A two-dimensional acceptor with heavy–light hole mixing

In effective atomic units H = ½p² + 0.25[(p_x² − p_y²)σ_x + 2p_xp_yσ_y] − ½σ_z − 1/r, with Pauli matrices σ for the two hole subbands. Enclose E, the lowest level with F_z = L_z + σ_z = 2, in the 2D continuum.

Bounds are rounded outwards (lower ones down, upper ones up), and each ε up to which W ≥ 0 is proved is rounded down. Gaps and percentages come from the printed numbers.

The bands' inverse masses are 0.5 and 1.5. At p = 0 the states σ_z = 1, −1 have energies −0.5 and 0.5, so the lowest edge is E₀ = −0.5. The kinetic energy is ½p·Gp for a 4×4 matrix G, whose symmetric choice has eigenvalues 0, 1 (×2) and 2. The momenta commute, so ½iε_abσ_z can be added to G_ab for free, which makes them 0.5 (×3) and 2.5.

The kinetic energy is at least 0.25p², and the sector's lowest Coulomb level has n = 3/2, so E ≥ −1/(2·0.5·1.5²) − 0.5 ≥ −0.9445. From above, the trial function r e^(−λr) with n, m, spin = 3/2, 1, ↑ has ⟨H⟩ = 0.5λ² − (2/3)λ − 0.5, and λ = 0.67 gives E ≤ −0.7222.

To prove E ≥ ε, show that H − ε has no negative eigenvalue. For a share t of the kinetic energy, write H − ε = [t(p² + λ²)/2 − 1/r] + W. The bracket is diagonal in the Sturmians, which are Coulomb functions with the common exponent λ and ⟨1/r⟩ = 1. Its entries are tλn − 1, with n = radial nodes + |m| + ½, so only the first few are negative. W is a sum of squares ‖Xψ‖². Projecting each Xψ on a few Sturmians can only lower it, and leaves a finite matrix (Bazley–Fox).

Take t = 0.49, λ = 1.15 and ε = −0.8241, so that W = ½p·(G − 0.49)p + diag(0.0000875, 1.0000875). Drop the last term, which is positive. Let c₁ to c₈ be ψ's coefficients on (n, m, spin) = (3/2, 1, ↑), (5/2, 1, ↑), (7/2, 1, ↑), (7/2, 3, ↓), (9/2, 1, ↑), (9/2, 3, ↓), (11/2, 1, ↑), (11/2, 3, ↓). The bracket is nonnegative on all others, and on these it gives
  −0.15475c₁² + 0.40875c₂² + 0.97225c₃² + 0.97225c₄² + 1.53575c₅² + 1.53575c₆² + 2.09925c₇² + 2.09925c₈².
Projected on n ≤ 9/2, the term in p·(G − t)p adds
  0.4274(c₁ + 0.5101c₂ − 0.1664c₃ − 1.489c₄ − 0.2762c₅ − 0.7235c₆ − 0.1503c₇ − 0.3216c₈)²
  + 0.5182(c₂ + 0.4741c₃ + 0.1200c₄ − 0.5415c₅ − 1.418c₆ − 0.2947c₇ − 0.6304c₈)²
  + 0.4915(c₃ + 0.2531c₄ + 0.01319c₅ + 0.004889c₆ − 0.6217c₇ − 1.330c₈)²
  + 0.03874(c₄ + 0.2907c₆ − 0.04364c₈)²
  + 0.01498(c₅ + (50√7/357)c₆ + (√6/3)c₇ + 0.7411c₈)²
  + 0.03503(c₆ + (1/2)c₈)²
  + 0.002875(c₇)²
  + 0.02554(c₈)².
The sum has the diagonal 0.273, 1.04, 1.59, 2.00, 1.74, 2.84, 2.36, 3.26. Eliminating c₈ down to c₁ gives the pivots 3.26, 2.27, 2.73, 1.65, 1.94, 1.33, 0.707, 0.045. With no negative pivots, E ≥ −0.8241.

Now every square is projected on n ≤ N + 1. The upper bound is Rayleigh–Ritz's on n ≤ N, with its own λ, and both are checked in interval arithmetic.
N | functions | λ | t | lower | upper | gap/binding | seconds, given λ
3/2 | 1 | 1.1 | 0.49 | −0.810 | −0.722 | 0.36 | 0.05
5/2 | 2 | 1.1 | 0.42 | −0.759 | −0.722 | 0.15 | 0.05
7/2 | 4 | 1.3 | 0.29 | −0.7496 | −0.7418 | 0.032 | 0.06
11/2 | 8 | 1.5 | 0.21 | −0.74653 | −0.74556 | 0.0039 | 0.06
15/2 | 12 | 1.5 | 0.21 | −0.74614 | −0.745895 | 0.0010 | 0.05
21/2 | 18 | 2 | 0.12 | −0.745998 | −0.745951 | 1.9e-4 | 0.06
29/2 | 26 | 2 | 0.12 | −0.7459721 | −0.7459637 | 3.4e-5 | 0.05
41/2 | 38 | 2.5 | 0.078 | −0.74596598 | −0.74596493 | 4.3e-6 | 0.06
57/2 | 54 | 3 | 0.054 | −0.74596522 | −0.74596507 | 6.1e-7 | 0.07
The binding energy obeys 0.24596507 ≤ E₀ − E ≤ 0.24596522, and relative gaps use its lower end. The earlier lower bounds fall short of the best upper one by 81% (heaviest mass) and 32% (the worked projection).

At N = 29/2 and λ = 2, a small t leaves more Sturmians with tλn < 1, and a large t makes W ≥ 0 fail sooner:
t | 1/(tλ) | W ≥ 0 is proved up to ε = | lower
0.01 | 50.0 | −0.5200 | none found
0.03 | 16.7 | −0.5600 | −0.7459745
0.07 | 7.14 | −0.6400 | −0.7459733
0.12 | 4.17 | −0.7400 | −0.7459721
0.23 | 2.17 | −0.9600 | −0.961

The best Ritz function's moments (uncertified), with the first trial's in brackets, are ⟨1/r⟩ ≈ 0.525 (0.447), ⟨r⟩ ≈ 2.61 (2.99), ⟨p²⟩ ≈ 0.652 (0.449) and ⟨σ_z⟩ ≈ 0.967 (1.00). The weights of abs(m) = 1 and 3 are 0.9834 and 0.0166.

Other levels, bounded the same way:
sector | level | lower | upper | level − E ≥ | ≤
F_z = 1 | 1 | −2.96637 | −2.96604 | −2.22041 | −2.22007
F_z = 0 | 1 | −0.76166 | −0.76164 | −0.01570 | −0.01567
F_z = −1 | 1 | −2.11546 | −2.11499 | −1.36950 | −1.36902

Varying the coefficient of −σ_z:
coefficient of −σ_z | E₀ | binding at least | at most
0 | 0 | 0.29699 | 0.29700
0.25 | −0.25 | 0.25864 | 0.25865
0.5 | −0.5 | 0.24596 | 0.24597
1 | −1 | 0.23623 | 0.23624
2 | −2 | 0.22997 | 0.22999